A quantum dot of twelve unit cubes in three layers

Layer 1:
· A · ·
· B · ·
C D E F

Layer 2:
· G · ·
· H · ·
I J K ·

Layer 3:
· · · ·
· · · ·
L · · ·

Layers are stacked along z, with x to the right and y up the page. Bound the lowest eigenvalue λ of the continuum −∇² in the union of A to L, with ψ = 0 on its surface. Where is the coarse lower bound's slack?

Bounds are rounded outwards (lower ones down, upper ones up). Gaps come from the printed bounds.

Enlarging the dot lowers λ, so the enclosing 4×3×3 box gives λ ≥ π²(1/16 + 1/9 + 1/9) ≥ 2.810. The ball of the same volume 12, with a radius just under 1.4203, lies lower too (Faber–Krahn), so λ ≥ π²/1.4203² ≥ 4.892. Along a wall-to-wall chord of length ℓ, the kinetic energy is at least π²/ℓ² per unit probability. Summed over the axis-parallel chords through a point, 1/ℓ² is 1/16 + 1/9 + 1/4 = 61/144 in D; 1/9 + 1/9 + 1/4 = 17/36 in J; 1/16 + 1/9 + 1 = 169/144 in C; 1/9 + 1/9 + 1 = 11/9 in I; 1/16 + 1/4 + 1 = 21/16 in E; 1/9 + 1/4 + 1 = 49/36 in A, B, G, H and K; and no less in F and L. So λ ≥ 61π²/144 ≥ 4.180.

A plane section, which costs at least its own lowest level (certified separately), can replace two of the chords. Each cube then pays for its section and for the chord normal to it.

normal | sections and their lower bounds | a cheapest cube | λ ≥
x | ABDGHJ 3.56; CIL 10.96; EK 12.33; F 19.73 | D: 3.56 + π²/16 | 4.17
y | CDEFIJKL 3.41; AG, BH 12.33 | D: 3.41 + π²/9 | 4.50
z | ABCDEF 7.94; GHIJK 8.00; L 19.73 | C: 7.94 + π²/9 | 9.03

The inscribed 1×3×2 box ABDGHJ gives λ ≤ 49π²/36 ≤ 13.44. A better trial state mixes the normalized ground states of two boxes, each extended by zero: u₁ on ABDGHJ (1×3×2, level 13.44) and u₂ on CDEIJK (3×1×2, level 13.44). Where they overlap, (∫uᵢuⱼ, ∫∇uᵢ·∇uⱼ) is (0.256, 1.20) for u₁u₂. These are rounded to the safe side, and ψ = u₁ + u₂ has ∫ψ² ≥ 2.512 and ∫|∇ψ|² ≤ 29.28, so λ ≤ 11.66.

Hersch's method gives each shared face its own number p, and adds p∫ψ² over that face to the energy on one side and −p∫ψ² on the other, which changes nothing in total. Each cube then separates into intervals with these Robin coefficients at their ends (∞ at walls), and λ is at least the lowest cube's level. The table gives each interval's two coefficients and its ground state, with rounded constants and coordinates measured within the cube, and adds up the exact levels, each rounded down.

cube | x ends: ground state | y | z | level ≥
A | (∞, ∞): sin(πx) | (−1.7, ∞): sinh(1.55(1−y)) | (∞, 0): sin(πz/2) | 9.86 − 2.42 + 2.46 = 9.90
B | (∞, ∞): sin(πx) | (−1.6, 1.7): sinh(1.60(1−y) + 1.7) | (∞, 0): sin(πz/2) | 9.86 − 2.55 + 2.46 = 9.77
C | (∞, −1.7): sinh(1.55x) | (∞, ∞): sin(πy) | (∞, 0): sin(πz/2) | −2.42 + 9.86 + 2.46 = 9.90
D | (1.7, 1.7): cos(1.62x − 0.81) | (∞, 1.6): sin(2.20y) | (∞, −0.1): sin(1.50z) | 2.62 + 4.83 + 2.26 = 9.71
E | (−1.7, 3.1): sinh(1.66(1−x) + 0.60) | (∞, ∞): sin(πy) | (∞, 0.1): sin(1.63z) | −2.77 + 9.86 + 2.66 = 9.75
F | (−3.1, ∞): sinh(3.09(1−x)) | (∞, ∞): sin(πy) | (∞, ∞): sin(πz) | −9.54 + 9.86 + 9.86 = 10.18
G | (∞, ∞): sin(πx) | (−1.7, ∞): sinh(1.55(1−y)) | (0, ∞): cos(πz/2) | 9.86 − 2.42 + 2.46 = 9.90
H | (∞, ∞): sin(πx) | (−1.6, 1.7): sinh(1.60(1−y) + 1.7) | (0, ∞): cos(πz/2) | 9.86 − 2.55 + 2.46 = 9.77
I | (∞, −1.4): sinh(1.14x) | (∞, ∞): sin(πy) | (0, 3.1): cos(1.20z) | −1.31 + 9.86 + 1.44 = 9.99
J | (1.4, 1.6): cos(1.54x − 0.74) | (∞, 1.6): sin(2.20y) | (0.1, ∞): sin(1.63(1−z)) | 2.37 + 4.83 + 2.66 = 9.86
K | (−1.6, ∞): sinh(1.43(1−x)) | (∞, ∞): sin(πy) | (−0.1, ∞): sin(1.50(1−z)) | −2.04 + 9.86 + 2.26 = 10.08
L | (∞, ∞): sin(πx) | (∞, ∞): sin(πy) | (−3.1, ∞): sinh(3.09(1−z)) | 9.86 + 9.86 − 9.54 = 10.18

Hence λ ≥ 9.71, set by D, which beats the planes' 9.03. Subdividing tightens this. Each row below uses the optimal p on its grid for the lower bound, and Rayleigh–Ritz with piecewise triquadratic functions for the upper one. Graded parts grow as 1:3:5 from both ends.

parts per side | numbers p | functions | lower | upper | gap/upper | time
1 | 15 | 31 | 9.83 | 10.78 | 8.8% | 9 ms
2 equal | 204 | 471 | 9.94 | 10.62 | 6.4% | 30 ms
4 equal | 1968 | 4879 | 10.20 | 10.54 | 3.2% | 0.3 s
4 graded | 1968 | 4879 | 10.29 | 10.52 | 2.2% | 0.3 s
6 graded | 7020 | 17831 | 10.38 | 10.50 | 1.1% | 2.6 s

With undivided cubes, the best p makes all 12 levels equal, and their Lagrange multipliers act as probabilities. On the best trial state the 12 inequalities have a total slack of 10.50 − 9.83 ≈ 0.67. The shares, uncertified, are:

cube | multiplier | trial probability | slack
J | 30.6% | 31.7% | 38.5%
D | 29.7% | 31.3% | 36.8%
H | 9.8% | 9.1% | 4.1%
B | 9.7% | 9.0% | 3.9%
I | 5.6% | 4.8% | 6.0%
E | 4.9% | 4.6% | 3.7%
K | 4.5% | 4.3% | 3.3%
C | 4.3% | 4.3% | 3.2%
the other four together | 0.9% | 0.9% | 0.5%